Adsorbed layer on the square lattice, with a hard core, V₃ and V₄

The infinite square lattice consists of the integer points (x, y), with metric R² = x² + y². Each site has an occupation n = 0 or 1, and H = Σ V nᵢnⱼ, counting each pair once, with couplings labelled by symmetry class. No two particles may form a pair of class 1 or 2. The particles model adatoms on the hollow sites of an fcc(100) face, ignoring any lower symmetry of the substrate.

class | R² | example | pairs per site
1 | 1 | (0,0) to (1,0) | 2
2 | 2 | (0,0) to (1,1) | 2
3 | 4 | (0,0) to (2,0) | 2
4 | 5 | (0,0) to (2,1) | 4

Bound the least energy per site E₀ at each coverage θ from 0 to close packing, for (V₃, V₄) = (5, −3), (8, 5), (3, 1) and (5, 4).

With spatial averages θ = ⟨n⟩ and P = ⟨nᵢnⱼ⟩, the energy per site is E = 2V₃P₃ + 4V₄P₄. An inequality that holds in every state of a small cluster can be averaged over all the cluster's symmetry images. That makes it a linear constraint on these moments in any configuration, periodic or not. Below, a, b, c, … are the values on a cluster's sites, in order, and brackets give the classes of their pairs. Coexisting domains of two structures attain the chord between their points (θ, E). Kanamori's method proves a chord to be E₀ by writing E minus the chord as a sum of nonnegative terms.

For (5, −3), E = 10P₃ − 12P₄. A search of periodic cells suggests these structures, with moments (θ, P₃, P₄):
I: the empty lattice; (0, 0, 0); E = 0
II: particles only where 2x − y ≡ 0 mod 5 (5-site √5×√5 cell); (1/5, 0, 1/10); E = −6/5
III: particles only where 2x + y ≡ 0 mod 4 (4-site cell); (1/4, 1/8, 1/8); E = −1/4

On the triangle a (0,0), b (2,1), c (1,2) [bc excluded; ab, ac in class 4], the integer N = b+c−a has ⟨N⟩ = θ and ⟨N²⟩ = 3θ − 4P₄, so N(N−1) ≥ 0 gives L₁ = θ − 2P₄ ≥ 0.
Chord I–II is exact, as E + 6θ = 6L₁ + 10P₃ ≥ 0.
On the centred square a (0,−1), b (−1,0), c (0,0), d (1,0), e (0,1) [ab, ac, ad, bc, be, cd, ce, de excluded; ae, bd in 3], N = a+b+c+d+e has ⟨N⟩ = 5θ and ⟨N²⟩ = 5θ + 4P₃, so (N−1)(N−2) ≥ 0 gives L₂ = 1 − 5θ + 2P₃ ≥ 0.
Chord II–III is exact, as E − (19θ − 5) = 6L₁ + 5L₂ ≥ 0.
On the square a (0,0), b (1,0), c (0,1), d (1,1) [all pairs excluded], only one particle fits, so L₃ = 1 − 4θ ≥ 0.
Also 1/4 − θ = (1/4)L₃, so III is close-packed.

So at chemical potential μ the ground state has θ = 1/5 for −6 < μ < 19. A linear program at fixed θ also bounds E₀, starting from the range that the one-site moment leaves each term alone (Fréchet's inequalities). The table gives its bound at the θ of II and III as larger clusters are admitted, and the worst gap there, relative to |E| = 6/5 of II.

θ | 1/5 | 1/4 | gap
each term alone (Fréchet) | −12/5 | −3 | 229%
plus L on ≤ 3 sites | −6/5 | −3/2 | 104%
plus L on ≤ 4 sites | −6/5 | −3/2 | 104%
plus L on ≤ 5 sites | −6/5 | −1/4 | 0

For (8, 5), E = 16P₃ + 20P₄. The candidates are:
I: θ = 0, E = 0
IV: particles only at (0,0), with periods (2,2), (2,−2) (8-site 2√2×2√2 cell); (1/8, 0, 0); E = 0
V: particles only where 2x − y ≡ 0 mod 6 (6-site cell); (1/6, 0, 1/24); E = 5/6
II: θ = 1/5, E = 2
VI: particles only at (0,0), with periods (2,0), (0,2) (4-site 2×2 cell); (1/4, 1/4, 0); E = 4

Chord I–IV is exact, as E = 16P₃ + 20P₄ ≥ 0.
On a (−1,0), b (0,0), c (1,0), d (2,0), e (−1,1), f (0,1), g (1,1), k (2,1), l (0,2), m (1,2), add these lines, whose means follow the arrows:
  −(b + c + e + f + g + k + l + m) → −8θ
  bl + cm + eg + fk → 4P₃
  al + bk + bm + ce + cl + dm + em + kl → 8P₄
  ek − ad → 0, in a further class 6, with R² = 9
Over 43 allowed states the least sum is −1, so L₄ = 1 − 8θ + 4P₃ + 8P₄ ≥ 0.
Chord IV–V is exact, as E − (20θ − 5/2) = (5/2)L₄ + 6P₃ ≥ 0.
On a (0,0), b (1,0), c (2,0), d (0,1), e (1,1), f (2,1), g (1,2) [ab, ad, ae, bc, bd, be, bf, ce, cf, de, dg, ef, eg, fg excluded; ac, bg, df in 3; af, ag, cd, cg in 4], N = a+b+c+d+e+f+g has ⟨N⟩ = 7θ and ⟨N²⟩ = 7θ + 6P₃ + 8P₄, so (N−1)(N−2) ≥ 0 gives L₅ = 1 − 7θ + 3P₃ + 4P₄ ≥ 0.
Chord V–II is exact, as E − (35θ − 5) = 5L₅ + P₃ ≥ 0.
On a (0,0), b (1,0), c (2,0), d (0,1), e (1,1), f (2,1) [ab, ad, ae, bc, bd, be, bf, ce, cf, de, ef excluded; ac, df in 3; af, cd in 4], N = a+b+c+d+e+f has ⟨N⟩ = 6θ and ⟨N²⟩ = 6θ + 4P₃ + 4P₄, so (N−1)(N−2) ≥ 0 gives L₆ = 1 − 6θ + 2P₃ + 2P₄ ≥ 0.
Chord II–VI is exact, as E − (40θ − 6) = 4L₅ + 2L₆ ≥ 0.
So θ = 1/8 for 0 < μ < 20, θ = 1/6 for 20 < μ < 35 and θ = 1/5 for 35 < μ < 40. At θ = 1/4 the linear program's bound, with Fréchet's inequalities always kept, drops from 4 to 31/8 without L₆. No other single L matters there.

For (3, 1), E = 6P₃ + 4P₄. The candidates are:
I: θ = 0, E = 0
IV: θ = 1/8, E = 0
V: θ = 1/6, E = 1/6
II: θ = 1/5, E = 2/5
III: θ = 1/4, E = 5/4

Chord I–IV is exact, as E = 6P₃ + 4P₄ ≥ 0.
Chord IV–V is exact, as E − (4θ − 1/2) = (1/2)L₄ + 4P₃ ≥ 0.
Chord V–II is exact, as E − (7θ − 1) = L₅ + 3P₃ ≥ 0.
Chord II–III is exact, as E − (17θ − 3) = L₂ + 2L₆ ≥ 0.
So θ = 1/8 for 0 < μ < 4, θ = 1/6 for 4 < μ < 7 and θ = 1/5 for 7 < μ < 17. At θ = 1/4 the linear program's bound drops from 5/4 to 9/8 without L₆. No other single L matters there.

For (5, 4), E = 10P₃ + 16P₄. The candidates are:
I: θ = 0, E = 0
IV: θ = 1/8, E = 0
V: θ = 1/6, E = 2/3
VI: θ = 1/4, E = 5/2

Chord I–IV is exact, as E = 10P₃ + 16P₄ ≥ 0.
Chord IV–V is exact, as E − (16θ − 2) = 2L₄ + 2P₃ ≥ 0.
Chord V–VI is exact, as E − (22θ − 3) = L₄ + 2L₅ ≥ 0.
So θ = 1/8 for 0 < μ < 16 and θ = 1/6 for 16 < μ < 22.

The searches whose results were kept took 0.07 s, with candidate clusters and inequalities already listed.